Bose–Hubbard model on the fishbone chain at filling 1/4

Each site of the infinite fishbone chain (a backbone of A sites, each with two B sites hanging from it) holds any number of bosons, n = b†b. An A site (1/3 of all) has 2 backbone bonds and 2 side bonds, and a B site has 1 side bond.
H = −Σ_backbone K_ij − ¼ Σ_side K_ij + Σ u_i, with K_ij = b_i†b_j + h.c. and u = ½n(n − 1).
Bound e, the lowest energy per site at mean density ⟨n⟩ = 1/4.

Bounds and percentage ranges are rounded outwards (lower ends down, upper ends up). Gaps and other percentages come from the printed numbers.

Anderson's bound writes H as a sum of overlapping cluster Hamiltonians h, each at least its lowest level. A chemical potential handles the density: replacing u by v = u + 2n shifts e by 0.5. Each h conserves N = Σ n, so small N can be diagonalized (levels at or near the minimum are rounded down, to certified floors). For the tail of large N, h is bounded by a sum of one-site floors, since ±K_ij ≤ n_i + n_j.
A backbone bond has h = −K₁₂ + 0.4(v₁ + v₂). On |1, 1⟩, |2, 0⟩ (symmetrized) it is [1.6, −2; −2, 2]. For N = 0…2 the lowest levels are 0, −0.2, −0.21. For whole n the floor is 0.2n² − 0.4n ≥ 0.2n − 0.4 on each end, so h ≥ 0.2N − 0.8, which is at least −0.2 from N = 3 on.
A side bond, from A to B, has h = −¼K₁₂ + 0.1v₁ + v₂. On |0, 2⟩, |1, 1⟩, |2, 0⟩ it is [5, −¼√2, 0; −¼√2, 2.2, −¼√2; 0, −¼√2, 1/2]. For N = 0…2 the lowest levels are 0, 0.166, 0.428. For whole n the floor is 0.05n² − 0.1n ≥ 0.1n − 0.2 on A and 0.5n² + 1.25n ≥ 0.1n on B, so h ≥ 0.1N − 0.2, which is at least 0 from N = 2 on.
So e ≥ −0.5 + 1/3 × (−0.21) + 2/3 × 0 ≥ −0.570.

For the star of bonds around an A site, let h be 0.6u + 0.78n at the centre, plus the mean of 0.4u + 0.72n − K over its 2 backbone neighbours, plus the mean of 2u + 3n − 0.5K over its 2 side neighbours. For N = 0…5 the lowest levels are 0, −0.195, −0.2862, −0.284, −0.193, −0.015, and none is below 0.247 from there to N = 8. For whole n the floor is 0.3n² − 1.02n ≥ 0.3n − 1.44 on the centre, 0.1n² − 0.24n ≥ 0.3n − 0.72 on each of 2 tips and 0.5n² + 0.75n ≥ 0.3n on each of 2 tips, so h ≥ 0.3N − 2.88, which is at least −0.18 from N = 9 on. The stars add up to H with u replaced by u + 1.5n, so e ≥ −0.375 + 1/3 × (−0.2862) ≥ −0.471.

Trial states bound e from above. The best Gutzwiller product of one-site states that was found has probabilities P(0), P(1), … ≈ 0.448, 0.412, 0.122, 0.017, 0.001, <0.001, … with |⟨b⟩| = 0.83 on A, and 0.981, 0.019, <0.001, … with |⟨b⟩| = 0.14 on B. From its unrounded amplitudes, on-site energy 0.0599 and hopping −0.5028 give e ≤ −0.442. Products of clusters of 2 and 1 sites, holding 1/2 of the backbone bonds, give −0.445. Matrix-product states of bond dimension 2, 4, 8 and 12 give −0.452, −0.453, −0.453 and −0.453.

In the table, a cluster's bonds first have equal weights within a class, each with its share of its ends. Then each u, n and bond gets its own weight. The chemical potential is optimized for every entry. Sectors up to the listed N (lower for a row's smaller clusters) are certified one by one, on symmetric states, which hold the lowest level by Perron–Frobenius. A double star is a bond and every bond that touches it. An asterisk means that the tail's floor is reached, so a higher N could do better. Gaps from the reweighted bounds to −0.453 are relative to T = 0.503, the size of the hopping energy in the matrix-product state.
clusters | sites | N ≤ | states in the largest sector | e ≥ (equal) | e ≥ (reweighted) | gap | seconds
bonds | 2, 2 | 24 | 25 | −0.570 | −0.482* | 5.8% | 0.2
stars | 5 | 8 | 175 | −0.474 | −0.471 | 3.6% | 0.2
sections 2 sites long | 6 | 9 | 364 | −0.479 | −0.479 | 5.2% | 0.1
double stars | 8, 5 | 11 | 6036 | −0.471 | −0.465 | 2.4% | 1
sections 3 sites long | 9 | 13 | 23660 | −0.471 | −0.469 | 3.2% | 4

Once averaged over the lattice's symmetries, a state has the same ⟨n⟩, ⟨u⟩ and ⟨K⟩ throughout each class, and reweighting exploits that. The optimum of the equally weighted double stars has these uncertified averages (leaving out a cluster whose bonds' best weights are nearly 0, where any missing share lies):
part | averages | its best share of the class's u or K
α: 2 A sites of degree 4 | ⟨n⟩ = 0.63, ⟨u⟩ = 0.10 | 0.84
β: 2 A sites of degree 1 | ⟨n⟩ = 0.84, ⟨u⟩ = 0.16 | 0.15
γ: 4 B sites of degree 1 | ⟨n⟩ = 0.01, ⟨u⟩ = 0.00004 | 0.70
1 backbone bond α–α | ⟨K⟩ = 1.24 | 0.49
2 backbone bonds α–β | ⟨K⟩ = 1.44 | 0.50
4 side bonds α–γ | ⟨K⟩ = 0.19 | 0.99
After reweighting, ⟨u⟩ = 0.13 on A sites, ⟨u⟩ = 0.0001 on B sites, ⟨K⟩ = 1.42 on backbone bonds and ⟨K⟩ = 0.22 on side bonds. Leaving the weights of n, of u or of the bonds unoptimized gives −0.467, −0.467 or −0.467. With all weights free, also making equivalent sites agree on every P(n) up to n = 4 adds nothing visible. Thus −0.465 ≤ e ≤ −0.453, and the Gutzwiller bound is too high by 2.1% to 4.6% of T.

With the hopping scaled by s, using reweighted double stars:
s | e ≥ | Gutzwiller e ≤ | its largest |⟨b⟩|
1/4 | −0.095 | −0.082 | 0.73
1/2 | −0.214 | −0.195 | 0.80
3/4 | −0.339 | −0.317 | 0.82
5/4 | −0.592 | −0.569 | 0.84
3/2 | −0.720 | −0.696 | 0.84
2 | −0.976 | −0.951 | 0.85
As e is concave in s, the true hopping energy at s = 1 is at least (−0.976 + 0.453)/1 = −0.523 and at most (−0.453 + 0.214)/0.5 = −0.478.